Partition function of an Ising spin glass on a 4×4 square grid

Spins σ = ±1 on sites a to p have H = −ΣJσσ′ over 24 bonds.
J = 1: bc, fj, gk, hl, jk, kl, ko
J = −1: ab, cd, cg, gh, ij, lp, mn, no, op
J = 3: ae, bf, dh, fg, im
J = −3: ef, ei, jn
Bound ln Z at kT = 3.

Bounds are rounded outwards (lower ones down, upper ones up), and the gaps between them come from the printed numbers.

As a trial state, keep only the tree ae, bf, cd, dh, ef, ei, fg, gk, hl, im, jk, jn, ko, lp, op. Correlations multiply along it, with t₁ = tanh(1/3) = 0.3215 and t₃ = tanh(1) = 0.7616, so the other bonds' J⟨σσ⟩ are: ab via ef, t₃³; bc via fgkoplhd, −t₁⁶t₃³; cg via dhlpok, t₁⁶t₃; fj via gk, t₁²t₃; gh via kopl, −t₁⁵; ij via efgk, −t₁²t₃³; kl via op, t₁³; mn via iefgkj, t₁²t₃⁵; no via jk, t₁²t₃. Gibbs–Bogoliubov adds (t₁³ + 2t₁²t₃ + t₃³ − t₁⁵ − t₁²t₃³ + t₁⁶t₃ + t₁²t₃⁵ − t₁⁶t₃³)/T to 16 ln 2 + 8 ln cosh(1) + 7 ln cosh(1/3), so ln Z ≥ 15.145. Retuning the tree's correlations gives 15.196, with jk moving most, to 0.49.

If a random tree contains each bond with probability ρ, then H is the mean of tree models with couplings J/ρ, and convexity bounds ln Z from above. With the two trees
ab, ae, bc, cd, dh, ei, fg, fj, gk, hl, ij, im, jn, no, op
ae, bf, cg, dh, ef, ei, fg, gh, im, jk, jn, kl, ko, lp, mn
equally likely, ln Z ≤ 16 ln 2 + 8 ln cosh(2/3) + 6 ln cosh(1) + ln cosh(2) ≤ 16.678. Weighting all spanning trees by Π|J| makes ρ = |J| times the effective resistance: it runs from about 0.42 on ij to about 0.87 on dh. The unrounded values give 16.776.

Any n sites can hold Σρ ≤ n − 1, and within that limit the best ρ evens out |J|/ρ. Taking the densest part each time, and then contracting it, gives the bonds among a, b, e, f, with Σ|J| = 10 for three tree bonds; then ei, fg, fj, ij, im, jn, mn, with Σ|J| = 15 for five tree bonds; then dh, with Σ|J| = 3 for one tree bond; then the rest, with Σ|J| = 12 for six tree bonds. So ln Z ≤ 16 ln 2 + 3 ln cosh(10/9) + 6 ln cosh(1) + 6 ln cosh(2/3) ≤ 16.501, whatever the signs.

Splitting Z by the relative signs of some spins merges them into one, which feels the sum of their fields. Each line bounds one branch's ln Z with its own best ρ, after any constant ΣJσσ′/T among the merged spins.
f = i: field 3b − 6e + 3g + 3m; 15 ln 2 + ln cosh(2) + 2 ln cosh(7/6) + 4 ln cosh(1) + 2 ln cosh(2/3) + 5 ln cosh(3/5) ≤ 15.856
f = −i: field 3b + 3g + 2j − 3m; 15 ln 2 + 7 ln cosh(1) + 6 ln cosh(2/3) + ln cosh(1/3) ≤ 14.734
f = i = c: field 4b − d − 6e + 2g + 3m; 14 ln 2 + ln cosh(2) + 2 ln cosh(4/3) + 3 ln cosh(1) + 2 ln cosh(2/3) + 5 ln cosh(3/5) ≤ 15.01078
f = i = −c: field 2b + d − 6e + 4g + 3m; 14 ln 2 + ln cosh(2) + ln cosh(4/3) + 5 ln cosh(1) + ln cosh(2/3) + 5 ln cosh(3/5) ≤ 14.96349
f = −i = c: field 4b − d + 2g + 2j − 3m; 14 ln 2 + ln cosh(4/3) + 5 ln cosh(1) + 6 ln cosh(2/3) + ln cosh(1/3) ≤ 13.87978
f = −i = −c: field 2b + d + 4g + 2j − 3m; 14 ln 2 + ln cosh(4/3) + 5 ln cosh(1) + 6 ln cosh(2/3) + ln cosh(1/3) ≤ 13.87978
The table sums Z over these branches and those of further splits, giving each its own retuned tree for the lower bound. The spins are picked greedily for the upper bound, in an untimed search. Gaps are relative to ln Z − 16 ln 2, which by enumeration is 4.354.
spins merged | ln Z ≥ | ln Z ≤ | gap | time
fi | 15.216 | 16.138 | 21% | 0.2 s
fic | 15.230 | 15.966 | 17% | 0.2 s
fich | 15.260 | 15.854 | 14% | 0.5 s
fichk | 15.356 | 15.714 | 8.2% | 0.7 s
fichkn | 15.424 | 15.497 | 1.7% | 0.7 s
fichkna | 15.430 | 15.467 | 0.85% | 0.8 s
fichknap | 15.444 | 15.445 | 0.023% | 0.5 s

Of nine rings of 4 bonds, bcgf, cdhg, efji, ghlk and ijnm are frustrated. Enumeration gives the levels −34 (×4), −32 (×10), −30 (×14), −28 (×50), … and ln Z = 15.444. Bethe's choice ρ = 1 gives 15.434, which the bounds already show to be too low. At other temperatures, without branching, ln Z is bounded as follows.
T | tree ≥ | exact | reweighted ≤
12 | 11.36 | 11.39 | 11.48
6 | 12.17 | 12.27 | 12.58
3/2 | 24.68 | 24.92 | 27.91
3/4 | 46.80 | 46.90 | 54.06